Building a superpotential for a charge screened by a Gaussian cloud, one function at a time

In the continuum in three dimensions, H = −½∇² + V(r) in atomic units, with V(r) = −erfc(0.02r)/r. Bound the lowest level E with ℓ = 0 and with ℓ = 1 by factorizing H. Errors are relative to the binding energy.

Bounds are rounded outwards (lower ones down, upper ones up). Errors come from the printed numbers, unless stated otherwise; those marked "under" are worst cases, rounded up.

For ℓ = 0 and any φ(r), let A = d/dr − 1/r + φ. On reduced radial functions H = ½A†A + L, where L = V + ½(φ′ + 2φ/r − φ²), so E ≥ inf L (Barta), as A†A ≥ 0. If the solution of Au = 0 has a finite norm and energy, it gives the upper bound ⟨L⟩. Maximizing inf L is a convex problem. Of 27 candidate terms, each step adds the one that does best and can be rounded and proved in interval arithmetic, with near ties going to the shorter formula. A few of the others, picked by rank, are compared with it, using unrounded and uncertified optima. The tables give each step's bounds, L at a few radii, and the time to round and prove the lower bound. Errors are measured from the middle of the node count's interval.

1. Alone, a constant leaves an error of 4.7%. Using 1/(5 + r) instead would make it 3.7 times as large, and using e^(−0.2r) instead would make it 4.4 times as large. With φ = 1, L = 1/r − 0.5 − erfc(0.02r)/r ≥ −0.5, tightest at r = ∞. Here u = r exp(−r).
2. Adding 1/(5 + r) removes 92% of the error. That gain would be 99% as large with e^(−0.2r), 54% with 1/r and under 1% with r e^(−r). With φ = 0.979 + 0.13/(5 + r), L = 0.979/r − 0.4792205 − erfc(0.02r)/r + 0.13/(r(5 + r)) − 0.12727/(5 + r) − 0.07345/(5 + r)² ≥ −0.4793, tightest at r ≈ 1.0 and ∞. Here u = r (5 + r)^(−0.13) exp(−0.979r).
3. Adding r/(25 + r²) removes 95% of the error. That gain would be 99% as large with r e^(−0.2r), 87% with r/√(4 + r²) and under 1% with 1/r. With φ = 0.977 + 0.1176/(5 + r) + 0.0892r/(25 + r²), L = 0.977/r − 0.4772645 − erfc(0.02r)/r + 0.1176/(r(5 + r)) − 0.1148952/(5 + r) + 0.1338/(25 + r²) − 0.0871484r/(25 + r²) − 0.06571488/(5 + r)² − 0.01048992r/((5 + r)(25 + r²)) − 0.09317832r²/(25 + r²)² ≥ −0.477531, tightest at r ≈ 0.65 and 2.4.
4. Adding r e^(−r²) removes 59% of the error. That gain would be 99% as large with r/(1 + r²). With φ = 0.977 + 0.1154/(5 + r) + 0.0926r/(25 + r²) + 0.00045r e^(−r²), φ′ = −0.1154/(5 + r)² − 0.0926(5 + r)(r − 5)/(25 + r²)² + 0.00045(1 − 2r²)e^(−r²) and L ≥ −0.477478, tightest at r ≈ 0.30, 0.96 and 2.6.

A validated node count gives −0.477441436 < E < −0.477441435.
step | lower | error | upper | error | L(0.2) | L(0.66) | L(1.3) | L(2.4) | L(5) | time
1 | −0.5 | 4.7% | −0.4774414355 | under 2×10⁻⁷% | −0.477 | −0.477 | −0.477 | −0.477 | −0.478 | 7 ms
2 | −0.4793 | 0.39% | −0.4774381 | 0.00070% | −0.4638 | −0.4785 | −0.4790 | −0.4766 | −0.4718 | 40 ms
3 | −0.477531 | 0.019% | −0.477441392 | 9.1×10⁻⁶% | −0.476520 | −0.477528 | −0.477462 | −0.477530 | −0.47624 | 80 ms
4 | −0.477478 | 0.0077% | −0.477441399 | 7.6×10⁻⁶% | −0.477451 | −0.477467 | −0.477460 | −0.477466 | −0.47633 | 90 ms

Refitting without one term multiplies the final unrounded error by 44 (a constant), 660 (1/(5 + r)), 37 (r/(25 + r²)) and 2.5 (r e^(−r²)).

For ℓ = 1, L = V + ½(φ′ + 4φ/r − φ²).

1. Alone, 1/(20 + r) leaves an error of 10%. Using e^(−0.05r) instead would make it 1.2 times as large, and using a constant instead would make it 2.2 times as large. With φ = 12/(20 + r), L = −erfc(0.02r)/r + 24/(r(20 + r)) − 78/(20 + r)² ≥ −0.113, tightest at r ≈ 3.8. Here u = r² (20 + r)⁻¹².
2. Adding r/(400 + r²) removes 97% of the error. That gain would be 99.7% as large with r e^(−0.0025r²). With φ = 10.2/(20 + r) + 7.82r/(400 + r²), L = −erfc(0.02r)/r + 20.4/(r(20 + r)) + 19.55/(400 + r²) − 57.12/(20 + r)² − 79.764r/((20 + r)(400 + r²)) − 38.3962r²/(400 + r²)² ≥ −0.10283, tightest at r ≈ 2.9 and 8.5. Here u = r² (20 + r)^(−10.2) (400 + r²)^(−3.91).
3. Adding a constant removes 88% of the error. That gain would be 74% as large with r/(1 + r²). With φ = 0.97/(20 + r) + 0.7r/(400 + r²) + 0.45269, L = 0.90538/r − 0.10246411805 − erfc(0.02r)/r + 1.94/(r(20 + r)) − 0.4391093/(20 + r) + 1.75/(400 + r²) − 0.316883r/(400 + r²) − 0.95545/(20 + r)² − 0.679r/((20 + r)(400 + r²)) − 0.945r²/(400 + r²)² ≥ −0.102559, tightest at r ≈ 3.1 and 9.5.

A validated node count gives −0.102522179 < E < −0.102522178.
step | lower | error | upper | error | L(1) | L(2.8) | L(4.7) | L(7.3) | L(10) | time
1 | −0.113 | 10% | −0.1010 | 1.5% | −0.011 | −0.109 | −0.111 | −0.099 | −0.084 | 20 ms
2 | −0.10283 | 0.30% | −0.1025204 | 0.0017% | −0.09649 | −0.10282 | −0.10257 | −0.10274 | −0.10263 | 50 ms
3 | −0.102559 | 0.036% | −0.102522164 | 0.000014% | −0.101728 | −0.102555 | −0.102533 | −0.102538 | −0.102556 | 70 ms

At step 2 the dual optimum (uncertified), the lowest-energy distribution that these terms can't rule out, puts probabilities 0.62 and 0.38 at r ≈ 3.03 and 8.33. Its ⟨r⟩ ≈ 5.04 and ⟨V⟩ ≈ −0.228 compare with the true 5.00 and −0.227.

These factorizations alone put the excitation energy between 0.374882 and 0.374956.